4-state Potts model on the triangular bilayer, with J₁, J₁′, J₂ and J₃

The infinite triangular bilayer consists of the integer points (x, y, z) with z = 0 or 1, with metric R² = x² + xy + y² + z². Each site has one of 4 colours s, and H = Σ J δ(sᵢ, sⱼ), counting each pair once, with couplings labelled by symmetry class.

class | R² | example | pairs per site
1 | 1 | (0,0,0) to (1,0,0), Δz = 0 | 3
1′ | 1 | (0,0,0) to (0,0,1), Δz = ±1 | 1/2
2 | 2 | (0,0,0) to (1,0,1) | 3
3 | 3 | (0,0,0) to (1,1,0) | 3

Bound the ground-state energy per site, E₀, for (J₁, J₁′, J₂, J₃) = (−6, 2, −3, 1), (−3, 1, 1, 2), (3, 2, −1, 1) and (3, 2, 2, −1).

With spatial averages P = ⟨δ(sᵢ, sⱼ)⟩, the energy per site is E = 3J₁P₁ + (1/2)J₁′P₁′ + 3J₂P₂ + 3J₃P₃. An inequality that holds in every state of a small cluster can be averaged over all the cluster's symmetry images. That makes it a linear constraint on these moments in any configuration, periodic or not. Below, a, b, c, … are the values on a cluster's sites, in order, and brackets give the classes of their pairs. Each step adds a constraint that the last optimum violates, and minimizes E again. The steps were picked from a wider search, with the final certificate known.

For (−6, 2, −3, 1), E = −18P₁ + P₁′ − 9P₂ + 3P₃. Term by term, E ≥ −27 at the moments (P₁, P₁′, P₂, P₃) = (1, 0, 1, 0).
On the triangle a (0,0,0), b (1,1,0), c (1,0,1) [ac, bc in class 2; ab in 3], weights 1, 1, −1 give ⟨Σ N²⟩ = 3 − 4P₂ + 2P₃ ≥ 1, or L₁ = 1 − 2P₂ + P₃ ≥ 0. Here N is the total weight of the sites of one colour, and 4 integers with a given sum have the least Σ N² when as equal as possible. It was −1 at the last optimum; now linear programming gives E ≥ −24 at (1, 0, 1, 1).
On the right triangle a (0,0,0), b (1,0,0), c (0,0,1) [ab in 1; ac in 1′; bc in 2], weights 1, −1, 1 give ⟨Σ N²⟩ = 3 − 2P₁ + 2P₁′ − 2P₂ ≥ 1, or L₂ = 1 − P₁ + P₁′ − P₂ ≥ 0. It was −1; now E ≥ −23 at (1, 1, 1, 1).
The certificate is E + 23 = 3L₁ + L₂ + 17(1 − P₁) + 2(1 − P₂), in which no term is negative. From above, a search of periodic cells suggests colour 1 everywhere. Per cell 6 of 6, 1 of 1, 6 of 6 and 6 of 6 pairs are alike, which matches the optimum, so E₀ = −23.
Relative to the ordering energy (a uniformly random configuration’s energy minus this one’s), −23/4 + 23 = 69/4, the gap went 23%, 5.8%, 0, and dropping one constraint reopens it to 17% (L₁) or 5.8% (L₂). For general couplings the multipliers are 3J₃ on L₁, J₁′/2 on L₂, (−6J₁ − J₁′)/2 on (1 − P₁) and (−J₁′ − 6J₂ − 12J₃)/2 on (1 − P₂). Varying J₂ alone, the proof holds for J₂ ≤ −7/3.

For (−3, 1, 1, 2), E = −9P₁ + (1/2)P₁′ + 3P₂ + 6P₃. With L₁ and L₂, E ≥ −9 at (1, 0, 0, 0).
On (0,0,0), (1,0,0), (1,1,0) [ab, bc in 1; ac in 3], weights 1, −1, 1 give ⟨Σ N²⟩ = 3 − 4P₁ + 2P₃ ≥ 1, or L₃ = 1 − 2P₁ + P₃ ≥ 0. It was −1; now E ≥ −9/2 at (1/2, 0, 0, 0).
On the centred triangle a (1,−1,0), b (−1,0,0), c (0,0,0), d (0,1,0) [ac, bc, cd in 1; ab, ad, bd in 3], weights 1, 1, −1, 1 give ⟨Σ N²⟩ = 4 − 6P₁ + 6P₃ ≥ 1+1, or L₄ = 1 − 3P₁ + 3P₃ ≥ 0. It was −1/2; now E ≥ −4 at (2/3, 0, 0, 1/3).
The certificate is E + 4 = 3L₃ + L₄ + (1/2)P₁′ + 3P₂. Take colour 1 at (0,0,0), (0,3,0); colour 2 at (0,0,1), (0,1,1); colour 3 at (0,2,1), (0,3,1); otherwise colour 4, with periods (1,0,0), (−2,4,0) (8-site cell). Per cell 16 of 24, 0 of 4, 0 of 24 and 8 of 24 pairs are alike, which matches the optimum, so E₀ = −4.
Relative to the ordering energy, 1/8 + 4 = 33/8, the gap went 121%, 12%, 0, and dropping one constraint reopens it to 24% (L₃) or 12% (L₄). As P₃ = 1/3 − L₃ + (2/3)L₄, any configuration within ε of E₀ has 1/3 − (1/3)ε ≤ P₃ ≤ 1/3 + (2/3)ε.

For (3, 2, −1, 1), E = 9P₁ + P₁′ − 3P₂ + 3P₃. With L₁ to L₄, E ≥ −3/2 at (0, 0, 1/2, 0).
On the tetrahedron a (0,0,0), b (0,1,0), c (1,1,0), d (1,0,1) [ab, bc in 1; ad, bd, cd in 2; ac in 3], weights 1, 1, 1, −1 give ⟨Σ N²⟩ = 4 + 4P₁ − 6P₂ + 2P₃ ≥ 1+1, or L₅ = 1 + 2P₁ − 3P₂ + P₃ ≥ 0. It was −1/2; now E ≥ −1 at (0, 0, 1/3, 0).
The certificate is E + 1 = L₅ + 7P₁ + P₁′ + 2P₃. Take colour 1 at (0,0,0), (1,0,1); colour 2 at (1,0,0), (0,0,1); colour 3 at (0,1,0), (1,1,1); otherwise colour 4, with periods (2,0,0), (0,2,0) (8-site cell). Per cell 0 of 24, 0 of 4, 8 of 24 and 0 of 24 pairs are alike, which matches the optimum, so E₀ = −1.
Relative to the ordering energy, 5/2 + 1 = 7/2, the gap went 14%, 0, and dropping one constraint reopens it to 14% (L₅). The simpler choice of colour 1 where x − y + z ≡ 0 mod 3; colour 2 for 2; otherwise colour 3 (6-site cell) has moments (0, 0, 1/2, 1), so the certificate's nonzero terms are L₅ = 1/2 and P₃ = 1, and it lies 1/2 + 2·1 = 5/2 above the lower bound.

For (3, 2, 2, −1), E = 9P₁ + P₁′ + 6P₂ − 3P₃. With L₁ to L₅, E ≥ −3 at (0, 0, 0, 1).
On a (0,0,0), b (1,0,0), c (0,1,0), d (0,0,1), e (1,0,1) [ab, ac, bc, de in 1; ad, be in 1′; ae, bd, cd, ce in 2], unit weights give ⟨Σ N²⟩ = 5 + 8P₁ + 4P₁′ + 8P₂ ≥ 4+1+1+1, or L₆ = −1 + 4P₁ + 2P₁′ + 4P₂ ≥ 0. It was −1; now E ≥ −5/2 at (0, 1/2, 0, 1).
On a (0,0,0), b (1,0,0), c (0,1,0), d (0,0,1), e (1,0,1), f (0,1,1) [ab, ac, bc, de, df, ef in 1; ad, be, cf in 1′; ae, af, bd, bf, cd, ce in 2], unit weights give ⟨Σ N²⟩ = 6 + 12P₁ + 6P₁′ + 12P₂ ≥ 4+4+1+1, or L₇ = −2 + 6P₁ + 3P₁′ + 6P₂ ≥ 0. It was −1/2; now E ≥ −7/3 at (0, 2/3, 0, 1).
The certificate is E + 7/3 = (1/3)L₇ + 7P₁ + 4P₂ + 3(1 − P₃). Take colour 1 at (0,0,0); colour 2 at (0,0,1); colour 3 at (1,0,0), (1,0,1); otherwise colour 4, with periods (1,1,0), (−1,2,0) (6-site cell). Per cell 0 of 18, 2 of 3, 0 of 18 and 18 of 18 pairs are alike, which matches the optimum, so E₀ = −7/3.
Relative to the ordering energy, 13/4 + 7/3 = 67/12, the gap went 12%, 3.0%, 0, and dropping one constraint reopens it to 3.0% (L₇). For general couplings the multipliers are J₁′/6 on L₇, 3J₁ − J₁′ on P₁, 3J₂ − J₁′ on P₂ and −3J₃ on (1 − P₃). Varying J₂ alone, the proof holds for J₂ ≥ 2/3.

The searches whose results were kept took 0.01 s, with candidate clusters and inequalities already listed.